Extending a lower bound as orbitals are added: two C–S π bonds and one lone pair of carbonyl sulfide with its O–C bond stretched to 2.45 Å

Carbonyl sulfide (COS, SMILES O=C=S), with its O–C bond stretched from 1.15 to 2.45 Å. It lies along z. Bond lengths in Å: C–S 1.54. We keep 6 electrons in 5 localized RHF/6-31G orbitals, and freeze the other 24. Filled in the mean field: 1 = sp(C), 2 = πx(C–S), 3 = πy(C–S). Empty: 4 = πx*(C–S), 5 = πy*(C–S).

Let a_p and b_p remove an up and a down electron from orbital p, and E_pq = a_p†a_q + b_p†b_q. Then H = Σ h_pq E_pq + ½ Σ (pq|rs) (E_pq E_rs − δ_qr E_ps) is defined by these rounded integrals, with h_pq = h_qp and (pq|rs) = (qp|rs) = (rs|pq). Any others are set to zero. That can drop small repulsion integrals, apart from their mean field, which we add to h. With that and the rounding, this H is only a model of the active space. Energies are in millihartree.
h11 = −2458, h22 = −2262, h33 = −2262, h44 = −2204, h55 = −2204, h24 = −172, h35 = −172
(11|11) = 633, (11|22) = 318, (11|33) = 318, (11|44) = 482, (11|55) = 482, (22|22) = 418, (22|33) = 381, (22|44) = 391, (22|55) = 364, (33|33) = 418, (33|44) = 364, (33|55) = 391, (44|44) = 495, (44|55) = 451, (55|55) = 495
(12|12) = 20, (13|13) = 20, (14|14) = 72, (15|15) = 72, (23|23) = 19, (24|24) = 107, (25|25) = 11, (34|34) = 11, (35|35) = 107, (45|45) = 22
(11|24) = 135, (11|35) = 135, (22|24) = −27, (22|35) = −19, (33|24) = −19, (33|35) = −27, (44|24) = 83, (44|35) = 70, (55|24) = 70, (55|35) = 83
(12|14) = 37, (13|15) = 37, (23|25) = −4, (23|34) = −4, (23|45) = 13, (24|35) = 86, (25|34) = 11, (25|45) = 6, (34|45) = 6

We have numbered the empty orbitals roughly in order of falling occupation, from a preliminary diagonalization of the whole active space. We begin with orbitals 1 to 4, dropping every term of H that has another, and then bring back orbital 5. H, E₀, the operators and the sums over orbitals always refer to the orbitals kept so far.

E₀ is the lowest energy of this finite-basis H for 6 electrons with total spin 0. ⟨H⟩ is linear in the moments γ_pq = ⟨E_pq⟩ and Γ(pq|rs) = ⟨E_pq E_rs⟩ − δ_qr γ_ps, the spin-free one- and two-electron reduced density matrices (RDMs). As H is real, we can take the state to be real, with γ_pq = γ_qp and Γ(pq|rs) = Γ(rs|pq) = Γ(qp|sr). Minimizing ⟨H⟩ over all values of the moments that meet a chosen set of necessary conditions is a semidefinite program, and gives a lower bound (the variational 2-RDM method, or bootstrap).

Our operators are the excitations E_pq, the triplet excitations M_pq = √6 b_p†a_q, the singlet pairs S_pq = b_q a_p + b_p a_q, the triplet pairs T_pq = √6 a_q a_p, the hole pairs S† and T†, and c_p = √2 a_p and c†. The square roots only clear fractions. Averaging a state over all directions of its spin leaves γ and Γ unchanged, so we always do so, for trial states too. Then γ and Γ determine the averages of our operators' products. Normal ordering gives
⟨E_pq†E_rs⟩ = δ_pr γ_qs + Γ(qp|rs)
⟨M_pq†M_rs⟩ = 3δ_pr γ_qs − Γ(qp|rs) − 2Γ(qs|rp)
⟨S_pq†S_rs⟩ = Γ(pr|qs) + Γ(ps|qr)
⟨T_pq†T_rs⟩ = Γ(pr|qs) − Γ(ps|qr)
For holes, add 2δ_pq w_rs + 2δ_rs w_pq − δ_ps w_rq − δ_rq w_ps to each Γ(pq|rs), where w = δ − γ.

The N-representability conditions that we impose are:
- Sum rules, two for the number of electrons and one for the total spin: Σ γ_pp = 6, Σ_r Γ(pq|rr) = 5γ_pq and Σ_r Γ(pr|rq) = −γ_pq.
- Box bounds: 0 ≤ γ_pp ≤ 2, 0 ≤ Γ(pp|qq) ≤ 4, and any other γ is within ±1 and Γ within ±2.
- ⟨A†A⟩ ≥ 0 for each single operator A above.
- The square O†O has ⟨O†O⟩ ≥ 0 for every real combination O of the operators in a chosen basis, so that their moment matrix ⟨A†B⟩ is positive semidefinite. It has a block for each type of operator, and the constant 1 counts as type E. Complete blocks give the P (S, T), Q (S†, T†) and G (E, M) conditions. With only two holes, as at the start, Q alone would already be exact.

This H is small enough to diagonalize, so we do that first. To make a trial state, we take the main kets of the exact lowest state, and optimize and round their amplitudes. This trial state, which we don't normalize, gives an upper bound. In its kets, pq creates the singlet pair a_p†b_q† + a_q†b_p†, and pp creates a_p†b_p†.
ψ = 50|11 22 33⟩ − 8|11 33 44⟩ − 5|22 33 44⟩ + 2|11 24 33⟩
Its energy is U ≈ −8568.432, and its correlation energy, counted from its first ket, is 23. The orbitals hold 1.98, 1.95, 2.00 and 0.07 electrons. By the gap we mean U minus the lower bound, and by a gain or loss a rise or fall of the lower bound. We also solve with complete blocks beforehand, and use that bound and E₀ to judge our progress and decide when to stop.

We start with an empty basis. The bound is then −10427.

At each step we look for single operators or small groups that would rule out the current minimizer, and shortlist them, mainly by cheap estimates that use ψ. We try each candidate by solving again, and keep the one that raises the bound most per operator. Those that we show or work through are picked afterwards: the winner, and a sample that favours large gains and violations. Choices are made before rounding, and ties or very near ties are broken arbitrarily. Gains, losses and computed bounds follow from the rounded gaps, so a very small gain or loss shows as zero. Moments, matrix entries, weights and other diagnostics are each rounded from unrounded values, so they can disagree in the last digits, or show as zero when small. Numbers are computed in floating point unless they are called proved. Proved bounds are rounded outwards, and the windows between them come from the printed numbers, as do percentages. By the minimizer we mean the optimal moments, taken near their analytic centre if they aren't unique.

In tables, O combines the new operators, and perhaps some already in the basis, so that its square has a negative average at the minimizer.

Steps 1 to 9, showing only what we keep:
step | gap | add | O | ⟨O†O⟩ | in ψ | gain
1 | 1859 | M12, M14 | M12 − M14 | −12 | 0.1 | 558
2 | 1301 | M24, M44 | M24 − M44 | −12 | 0.1 | 431
3 | 870 | M42 | M24 − M42 | −12 | 4.1 | 210
4 | 660 | M21 | M21 − 0.8 M12 | −7.8 | 0.34 | 165
5 | 495 | M41 | M41 − 0.9 M14 | −6.0 | 4.8 | 149
6 | 346 | T23†, T34† | T23† + T34† | −7.6 | 0 | 161
7 | 185.4 | M11 | M11 − 0.9 M24 | −2.3 | 0.12 | 45.2
8 | 140.2 | S11†, S22†, S24†, S33† | S33† + 0.8 S22† − 0.8 S24† + 0.5 S11† | −22 | 0.1 | 109.7
9 | 30.5 | S44† | S33† + 0.6 S44† | −3.5 | 1.4 | 30.4

With 15 operators added, the gap is 0.134. We stop here, and accept this gap against the 0.134 that complete blocks would leave. We try removing each operator in turn, and drop M12, M14, M21 and M41, which add little. The gap is then 0.134.

The sum-of-squares certificate for the conditions that we chose, rounded to rational numbers and verified in exact arithmetic, proves E₀ ≥ −8568.567.

With the trial state, we have proved −8568.567 ≤ E₀ ≤ −8568.432, a window of 0.135, or 0.59% of ψ's correlation energy. Our earlier diagonalization gave E₀ ≈ −8568.566, so the lower bound is off by 0.001 and the upper by 0.134.

Now bring back orbital 5, πy*(C–S). That can lower E₀, so the last lower bound need not hold.

As before, we first diagonalize H, solve with complete blocks, and make a trial state:
ψ = 100|11 22 33⟩ − 13|11 22 55⟩ − 13|11 33 44⟩ − 9|22 33 44⟩ − 9|22 33 55⟩ − 7|11 24 35⟩ + 3|11 22 35⟩ + 3|11 24 33⟩ + 3|11 24 55⟩ + 3|11 35 44⟩ + 2|11 23 45⟩ − 2|22 35 44⟩ + 2|22 44 55⟩ − 2|24 33 55⟩ + 2|33 44 55⟩
Its energy is U ≈ −8613.407, and its correlation energy, counted from its first ket, is 68. The orbitals hold 1.97, 1.94, 1.94, 0.08 and 0.08 electrons, each rounded separately.

With the basis that we have, the bound is −11863.

The dual solution is a certificate: it writes ⟨H⟩ as the bound plus nonnegative terms, such as weighted squares. A term's slack is its value in ψ, so the slacks add up to the gap and show where the bound, or ψ, falls short. In a tight certificate, an operator's square can therefore have a large weight only if the operator nearly annihilates ψ. A certificate's split into squares isn't unique, so squares that we quote in different places can come from different splits.

No operator in the basis acts on the new orbital yet. So for as long as box bounds account for over 30% of the gap, we try whole classes of operators that do, and keep the class that gains most per operator if it closes at least a fifth of the gap. The gap is 3250.
Terms with most slack, taking at most one from each block: 199(2 + Γ(11|35)) has 407; 187(2 + Γ(25|54)) has 377.
The off-diagonal moments that lower the minimizer's energy most, relative to ψ, are Γ(11|24) = −2 (0.05 in ψ; coefficient 270 in ⟨H⟩, counting every term with this moment), Γ(11|35) = −2 (0.05 in ψ; coefficient 270 in ⟨H⟩), Γ(24|53) = −2 (0.08 in ψ; coefficient 172 in ⟨H⟩) and Γ(35|55) = −2 (−0.02 in ψ; coefficient 166 in ⟨H⟩).
add | gain
E15, E25, E35, E45 | 174
E15, E25, E35, E45, E51, E52, E53, E54, E55 | 718
E51, E52, E53, E54 | 180
M15, M25, M35, M45 | 363
M15, M25, M35, M45, M51, M52, M53, M54, M55 | 1173
M51, M52, M53, M54 | 237
S15, S25, S35, S45, S55 | 204
S15†, S25†, S35†, S45†, S55† | 1180
T15, T25, T35, T45 | 20
T15†, T25†, T35†, T45† | 128
We keep S15†, S25†, S35†, S45† and S55†.

We try the classes once more, but the one that gains most per operator would close less than a fifth of the gap, so we leave it out.

Step 1. The gap is 2070. We try 22 candidates, and show 11.
Slack in each block or other part of the certificate, leaving out any that rounds to zero: box bounds 1985, single operators 12, M 1, S† 68, T† 4.
Terms with most slack: 172(2 + Γ(24|53)) has 358; 178(2 − Γ(22|35)) has 341; 172(2 + Γ(24|35)) has 294.
(a) The minimizer has Γ(13|51) = −2 (−0.02 in ψ; coefficient 74 in ⟨H⟩), Γ(11|35) = −2 (0.05 in ψ; coefficient 270 in ⟨H⟩), γ11 = 1.96, γ55 = 0.21, Γ(11|11) = 1.92, Γ(33|55) = 0.24 and Γ(35|53) = −0.11. For O = M11 − M35,
⟨O†O⟩ = [3γ11 − 3Γ(11|11)] + [3γ55 − 2Γ(33|55) − Γ(35|53)] + 2[Γ(11|35) + 2Γ(13|51)] = 0.12 + 0.26 − 12.00 = −11.62, against 0.1 in ψ.
Adding M35 would constrain Γ(24|53), Γ(24|35), Γ(11|35), Γ(34|45) and 3 more, whose box-bound terms have slack 358 + 294 + 266 + 101 + 119 = 1138. It gains 322.
(b) The minimizer has Γ(23|34) = 0.66 (−0.04 in ψ; coefficient −8 in ⟨H⟩), Γ(24|33) = 1.43 (0.08 in ψ; coefficient −38 in ⟨H⟩), γ33 = 1.90, γ44 = 0.13, Γ(22|44) = 0.00, Γ(24|42) = 0.00 and Γ(33|33) = 1.90. For O = M33 + 0.9 M24,
⟨O†O⟩ = [3γ33 − 3Γ(33|33)] + 0.81[3γ44 − 2Γ(22|44) − Γ(24|42)] − 1.8[2Γ(23|34) + Γ(24|33)] = 0.00 + 0.32 − 4.95 = −4.63, against 0.17 in ψ.
Adding M33 gains 181.
(c) The minimizer has Γ(23|52) = 2 (−0.04 in ψ; coefficient −8 in ⟨H⟩) and Γ(22|35) = 2 (0.08 in ψ; coefficient −38 in ⟨H⟩). For A = S23† and B = S25†,
⟨A†A⟩ = 2 − γ22 − γ33 + Γ(22|33) + Γ(23|32) = 0
⟨A†B⟩ = −γ35 + Γ(22|35) + Γ(23|52) = 4.64, ⟨B†B⟩ = 2 − γ22 − γ55 + Γ(22|55) + Γ(25|52) = 0.34
So O = A − B has ⟨O†O⟩ = −8.9, against 0.03 in ψ.
Adding S23† would constrain Γ(22|35), Γ(24|35), Γ(23|52) and Γ(25|34), whose box-bound terms have slack 341 + 294 + 144 + 46 = 825. It gains 326.
Gains from other candidates: E11, E24 and E35 → 626; M22, M35 and M53 → 461; M23 and M25 → 273; M23, M25 and M45 → 450; M23 and M45 → 195; M53 → 236; S23, S25 and S34 → 507; S13† → 186.
We keep S23†, which puts a singlet pair into πx(C–S) and πy(C–S). To see why S23† and S45† go together, note that S23†|11 24 35⟩ = S45†|11 22 33⟩ and S23†|11 23 45⟩ = −2 S45†|11 22 33⟩. In ψ, |11 24 35⟩, |11 23 45⟩ and |11 22 33⟩ have amplitudes −7, 2 and 100, so they cancel in S23† + 0.11 S45†. Its square averages to 0.0044 in ψ, against 0.026 for S23† alone. The new certificate has S23† in the square of S23† − 0.19 S25† + 0.08 S45†, with weight 139, and its cross terms with S23† supply all of the coefficient 22 of Γ(25|34) in ⟨H⟩.

Step 2. The gap is 1744. We try 22 candidates, and show 9.
(a) The minimizer has Γ(13|51) = −2 (−0.02 in ψ; coefficient 74 in ⟨H⟩), Γ(11|35) = −2 (0.05 in ψ; coefficient 270 in ⟨H⟩), γ11 = 1.97, γ55 = 0.24, Γ(11|11) = 1.95, Γ(33|55) = 0.26 and Γ(35|53) = −0.12. For O = M11 − M35,
⟨O†O⟩ = [3γ11 − 3Γ(11|11)] + [3γ55 − 2Γ(33|55) − Γ(35|53)] + 2[Γ(11|35) + 2Γ(13|51)] = 0.06 + 0.32 − 12.00 = −11.62, against 0.1 in ψ.
Adding M35 would constrain Γ(24|53), Γ(11|35), Γ(24|35), Γ(34|45) and 2 more, whose box-bound terms have slack 358 + 266 + 257 + 66 + 108 = 1055. It gains 247.
(b) The minimizer has Γ(24|53) = −2 (0.08 in ψ; coefficient 172 in ⟨H⟩) and Γ(23|54) = −2 (−0.06 in ψ; coefficient 26 in ⟨H⟩). For A = S25† and B = S34†,
⟨A†A⟩ = 2 − γ22 − γ55 + Γ(22|55) + Γ(25|52) = 0.35
⟨A†B⟩ = Γ(23|54) + Γ(24|53) = −4, ⟨B†B⟩ = 2 − γ33 − γ44 + Γ(33|44) + Γ(34|43) = 0
So O = A + B has ⟨O†O⟩ = −7.7, against 0.13 in ψ.
Adding S34† would constrain Γ(24|53), Γ(34|45) and Γ(23|54), whose box-bound terms have slack 358 + 66 + 51 = 475. It gains 475.
Gains from other candidates: E24 and E35 → 290; M53 → 221; S25 and S34 → 102; S25, S34 and S45 → 256; S13† → 131; T24† and T35† → 8; T45† → 192.
We keep S34†, which puts a singlet pair into πy(C–S) and πx*(C–S). Since S34† puts an electron into the nearly full πy(C–S), it nearly annihilates ψ, and its square averages to only 0.039 there. The new certificate has S34† in the square of S23† − 0.72 S34† − 0.42 S25† + 0.35 S45†, with weight 124, and its cross terms with S34† supply 75 of the coefficient 172 of Γ(24|53) in ⟨H⟩.

Step 3. The gap is 1269. We try 22 candidates, and show 10.
Slack by part: box bounds 1181, single operators 7, M 5, S† 72, T† 4.
Off the diagonal, the energy is lowered most by Γ(11|35) = −2 (0.05 in ψ; coefficient 270 in ⟨H⟩), Γ(11|24) = −1.86 (0.05 in ψ; coefficient 270 in ⟨H⟩), Γ(24|53) = −2 (0.08 in ψ; coefficient 172 in ⟨H⟩) and Γ(24|35) = −2 (−0.29 in ψ; coefficient 172 in ⟨H⟩).
add | O | ⟨O†O⟩ | in ψ | gain
E11, E22, E35 | E35 + 0.7 E11 − 0.7 E22 | −5.5 | 0.12 | 358
E24, E35 | E24 + E35 | −3.9 | 0.35 | 222
E24, E55 | E24 − E55 | −3.8 | 0.28 | 146
M33 | M24 + 0.8 M33 + 0.8 M44 | −0.64 | 0.32 | 12
M35 | M24 + M35 | −3.4 | 0.27 | 62
M45, M54 | M45 − 0.9 M54 | −7.6 | 0.40 | 13
T23, T25, T45 | T25 − T45 − 0.7 T23 | −15 | 2.4 | 499
T25, T34 | T25 − T34 | −7.7 | 0.68 | 211
T25† | T25† − T34† | −7.7 | 0.57 | 317
T45† | T23† + 0.6 T45† | −3.0 | 1.6 | 188
We keep T25†, which puts a triplet pair into πx(C–S) and πy*(C–S).

Step 4. The gap is 952. We try 22 candidates, and show 11.
(a) The minimizer has Γ(23|45) = −2 (0.00 in ψ; coefficient 26 in ⟨H⟩) and Γ(25|43) = 1.96 (0.00 in ψ; coefficient 22 in ⟨H⟩). For A = T24† and B = T35†,
⟨A†A⟩ = 6 − 3γ22 − 3γ44 + Γ(22|44) − Γ(24|42) = 0
⟨A†B⟩ = Γ(23|45) − Γ(25|43) = −3.96, ⟨B†B⟩ = 6 − 3γ33 − 3γ55 + Γ(33|55) − Γ(35|53) = 1.13
So O = A + 0.9B has ⟨O†O⟩ = −6.2, against less than 0.01 in ψ.
Adding T24† and T35† would constrain Γ(23|45), whose box-bound term has slack 8. They gain 8, though neither helps alone.
(b) The minimizer has Γ(25|34) = 2 (0.09 in ψ; coefficient 22 in ⟨H⟩) and Γ(24|35) = −2 (−0.29 in ψ; coefficient 172 in ⟨H⟩). For A = T23† and B = T45†,
⟨A†A⟩ = 6 − 3γ22 − 3γ33 + Γ(22|33) − Γ(23|32) = 0.02
⟨A†B⟩ = Γ(24|35) − Γ(25|34) = −4, ⟨B†B⟩ = 6 − 3γ44 − 3γ55 + Γ(44|55) − Γ(45|54) = 3.64
So O = A + 0.6B has ⟨O†O⟩ = −3.5, against 1.6 in ψ.
Adding T45† would constrain Γ(24|35), Γ(35|44), Γ(24|55), Γ(25|34) and γ35, whose box-bound terms have slack 232 + 217 + 179 + 28 + 8 = 664. It gains 309.
(c) The minimizer has Γ(13|51) = −2 (−0.02 in ψ; coefficient 74 in ⟨H⟩) and Γ(11|35) = −1.72 (0.05 in ψ; coefficient 270 in ⟨H⟩). For A = S13† and B = S15†,
⟨A†A⟩ = 2 − γ11 − γ33 + Γ(11|33) + Γ(13|31) = 0
⟨A†B⟩ = −γ35 + Γ(11|35) + Γ(13|51) = −4.72, ⟨B†B⟩ = 2 − γ11 − γ55 + Γ(11|55) + Γ(15|51) = 0
So O = A + B has ⟨O†O⟩ = −9.4, against 0.01 in ψ.
Adding S13† would constrain Γ(13|51) and γ35, whose box-bound terms have slack 77 + 8 = 85. It gains 282.
Gains from other candidates: E24, E53 and E55 → 507; E35, E42 and E55 → 317; M22 → 2; M35 → 211; M35, M53 and M55 → 261; M55 → 13; T23, T25 and T45 → 449; T25 and T45 → 157.
We keep T45†, which puts a triplet pair into πx*(C–S) and πy*(C–S).

Step 5. The gap is 643. We try 22 candidates.
Off the diagonal, the energy is lowered most by Γ(11|24) = −1.60 (0.05 in ψ; coefficient 270 in ⟨H⟩), Γ(11|35) = −1.46 (0.05 in ψ; coefficient 270 in ⟨H⟩), γ35 = 1 (0.03 in ψ; coefficient −344 in ⟨H⟩) and γ24 = 0.68 (0.03 in ψ; coefficient −344 in ⟨H⟩).
As a check, we then solve for each operator not yet in block M, with these gains: M12 → 0; M13 → 0; M14 → 0; M15 → 0; M21 → 0; M22 → 4; M23 → 0; M25 → 0; M31 → 0; M32 → 0; M33 → 0; M34 → 0; M35 → 235; M41 → 0; M43 → 0; M45 → 0; M51 → 0; M52 → 0; M53 → 164; M54 → 0; M55 → 3.
And for each not yet in block S†: S12† → 0; S13† → 350; S14† → 0.
The best of these is also the best of our candidates. We keep S13†, which puts a singlet pair into sp(C) and πy(C–S). Since S13† puts an electron into the nearly full sp(C), it nearly annihilates ψ, and its square averages to only 0.0015 there. The new certificate has S13† in the square of S13† + 0.88 S15†, with weight 71, and its cross terms with S13† supply 125 of the coefficient 270 of Γ(11|35) in ⟨H⟩.

If a square averages to −v at the minimizer, forcing it up to zero should raise the bound by about kv²/2, where k is its stiffness. A new operator often gains more than that, since it allows other squares too. One extra solve gives the stiffness of every square: 1/k = gᵀ(∇²Φ)⁻¹g, where g is the gradient of that average with respect to the independent moments, and Φ = −μ Σ log det is the interior-point solver's barrier, summed over the blocks and scalar inequalities, at the central path's point with μ = gap/200. These estimates can be a poor guide, so we leave them out at steps where box bounds account for much of the gap.

Step 6. The gap is 293.2. We try 22 candidates, and show 8.
(a) The minimizer has Γ(11|24) = −1.72 (0.05 in ψ; coefficient 270 in ⟨H⟩) and γ24 = 0.53 (0.03 in ψ; coefficient −344 in ⟨H⟩). For A = T12† and B = T14†,
⟨A†A⟩ = 6 − 3γ11 − 3γ22 + Γ(11|22) − Γ(12|21) = 0
⟨A†B⟩ = −3γ24 + Γ(11|24) − Γ(12|41) = −4.08, ⟨B†B⟩ = 6 − 3γ11 − 3γ44 + Γ(11|44) − Γ(14|41) = 0
So O = A + B has ⟨O†O⟩ = −8.2, against 0.04 in ψ.
Adding T12† and T14† would give the enlarged matrix the lowest eigenvalue −4.1, whose eigenvector's square has stiffness 42, which suggests a gain of 353, except that a gain can't exceed the gap. They gain 117.3, though neither helps alone.
(b) The minimizer has Γ(11|24) = −1.72 (0.05 in ψ; coefficient 270 in ⟨H⟩). For A = S12† and B = S14†,
⟨A†A⟩ = 2 − γ11 − γ22 + Γ(11|22) + Γ(12|21) = 0
⟨A†B⟩ = −γ24 + Γ(11|24) + Γ(12|41) = −1.49, ⟨B†B⟩ = 2 − γ11 − γ44 + Γ(11|44) + Γ(14|41) = 0.04
So O = A + B has ⟨O†O⟩ = −2.9, against 0.01 in ψ.
Adding S12† and S14† would give eigenvalue −1.5 and stiffness 270, so we expect 304, except that a gain can't exceed the gap. They gain 119.8, though neither helps alone.
(c) The minimizer has Γ(24|55) = 2 (−0.03 in ψ; coefficient 140 in ⟨H⟩), Γ(25|54) = −1.52 (0.01 in ψ; coefficient 12 in ⟨H⟩), Γ(22|55) = 0.63, Γ(25|52) = −0.19, Γ(44|55) = 0.53 and Γ(45|54) = 0.14. For O = T45 − 0.9 T25,
⟨O†O⟩ = [Γ(44|55) − Γ(45|54)] + 0.81[Γ(22|55) − Γ(25|52)] − 1.8[Γ(24|55) − Γ(25|54)] = 0.39 + 0.66 − 6.34 = −5.29, against 0.28 in ψ.
Adding T25 and T45 would give eigenvalue −2.9 and stiffness 33, so we expect 139. They gain 79.9.
Gains from other candidates: E11, E24 and E55 → 80.3; E12 and E14 → 96.0; E24 and E55 → 70.7; M35 → 9.2; T24† and T35† → 7.7.
We keep S12† and S14†.

Step 7. The gap is 173.4. We try 22 candidates, and show 8.
(a) The minimizer has Γ(24|35) = −1.16 (−0.29 in ψ; coefficient 172 in ⟨H⟩) and Γ(35|44) = 0.46 (−0.03 in ψ; coefficient 140 in ⟨H⟩). For A = E35, B = E44 and C = E42,
⟨A†A⟩ = γ55 + Γ(35|53) = 0.26
⟨A†B⟩ = Γ(35|44) = 0.46, ⟨B†B⟩ = γ44 + Γ(44|44) = 0.35
⟨A†C⟩ = Γ(24|35) = −1.16, ⟨B†C⟩ = γ24 + Γ(24|44) = 0.14, ⟨C†C⟩ = γ22 + Γ(24|42) = 1.84
So O = A − 0.6B + 0.5C has ⟨O†O⟩ = −1.0, against 0.36 in ψ.
Adding E35, E42 and E44 would give eigenvalue −0.59 and stiffness 52, so we expect 9.1. They gain 33.5.
(b) The minimizer has Γ(45|45) = −1.70 (0.01 in ψ; coefficient 22 in ⟨H⟩). For A = M45 and B = M54,
⟨A†A⟩ = 3γ55 − 2Γ(44|55) − Γ(45|54) = 0
⟨A†B⟩ = −3Γ(45|45) = 5.09, ⟨B†B⟩ = 3γ44 − 2Γ(44|55) − Γ(45|54) = 0.05
So O = A − B has ⟨O†O⟩ = −10, against 0.4 in ψ.
Adding M45 and M54 would give eigenvalue −5.1 and stiffness 2.1, so we expect 27. They gain 15.9, though neither helps alone.
(c) The minimizer has Γ(13|51) = 0.38 (−0.02 in ψ; coefficient 74 in ⟨H⟩), Γ(11|11) = 2 (1.966 in ψ), γ11 = 2, γ33 = 1.79, Γ(11|35) = −0.16, Γ(33|55) = 0.06 and Γ(35|53) = 0.06. For O = M11 + 0.1 M53,
⟨O†O⟩ = [3γ11 − 3Γ(11|11)] + 0.01[3γ33 − 2Γ(33|55) − Γ(35|53)] − 0.2[Γ(11|35) + 2Γ(13|51)] = 0.000 + 0.052 − 0.120 = −0.068, against 0.057 in ψ.
Adding M53 would give eigenvalue −0.12 and stiffness 68, so we expect 0.5. It gains 4.0.
Gains from other candidates: E32, E45 and E54 → 23.8; E35 and E42 → 9.3; M35 → 10.7; T24 and T35 → 7.8; T24† and T35† → 7.8.
We keep E35, E42 and E44. The new certificate has E42 in the square of E35 + 0.49 E42 − 0.3 E44, with weight 73, and its cross terms with E42 supply 71 of the coefficient 172 of Γ(24|35) in ⟨H⟩.

Steps 8 to 13, showing only what we keep:
step | gap | add | O | ⟨O†O⟩ | in ψ | gain
8 | 139.9 | E53 | E35 + 0.5 E42 + 0.4 E53 | −0.27 | 0.44 | 21.2
9 | 118.7 | E33 | E35 + 0.5 E42 − 0.4 E33 + 0.3 E53 | −0.63 | 0.86 | 19.9
10 | 98.8 | E24 | E24 + 0.8 E35 + 0.5 E42 + 0.4 E53 | −1.0 | 0.26 | 25.0
11 | 73.8 | E11 | E24 + 0.8 E11 − 0.8 E33 + 0.4 E42 | −1.1 | 0.23 | 31.4
12 | 42.4 | M45, M54 | M45 − M54 | −11 | 0.4 | 16.9
13 | 25.54 | M32 | M32 + M45 | −3.9 | 0.31 | 7.79

With 22 operators added, the gap is 17.75. We stop here to keep the program small. We try removing each operator in turn, and drop M42 and M44, which add little. The gap is then 18.06.

The sum-of-squares certificate for the conditions that we chose, rounded to rational numbers and verified in exact arithmetic, proves E₀ ≥ −8631.47. These are some of its main squares:
weight | operator | slack
152 | S11† + 0.12 S24† + 0.12 S35† + 0.12 S44† + … | 0.7
133 | S23† − 0.39 S25† − 0.22 S34† + 0.12 S45† | 0.5
108 | E35 + 0.87 E24 − 0.37 E33 + 0.32 E42 + … | 5.8
74 | S22† − 0.76 S24† + 0.15 S44† + 0.06 S33† + … | 1.0
58 | S33† − 0.49 S35† + 0.15 S55† + 0.03 S44† + … | 0.4
Note that S11†|22 33 44⟩ = S44†|11 22 33⟩. These kets have amplitudes −9 and 100 in ψ, so they cancel in S11† + 0.09 S44†. Its square averages to 0.037 in ψ, against 0.068 for S11† alone.

With the trial state, we have proved −8631.47 ≤ E₀ ≤ −8613.40, a window of 18.07, or 27% of ψ's correlation energy. Our earlier diagonalization gave E₀ ≈ −8613.90, so the lower bound is off by 17.57 and the upper by 0.50.

Here is a summary, with the gaps that complete blocks would leave, alone and with the T1 and T2 conditions (⟨O†O + OO†⟩ ≥ 0 for every cubic O):
orbitals | operators kept | gap | with P, Q and G | with T1 and T2 too
4 | 11 | 0.134 | 0.134 | 0.134
5 | 31 | 18.06 | 4.21 | 0.788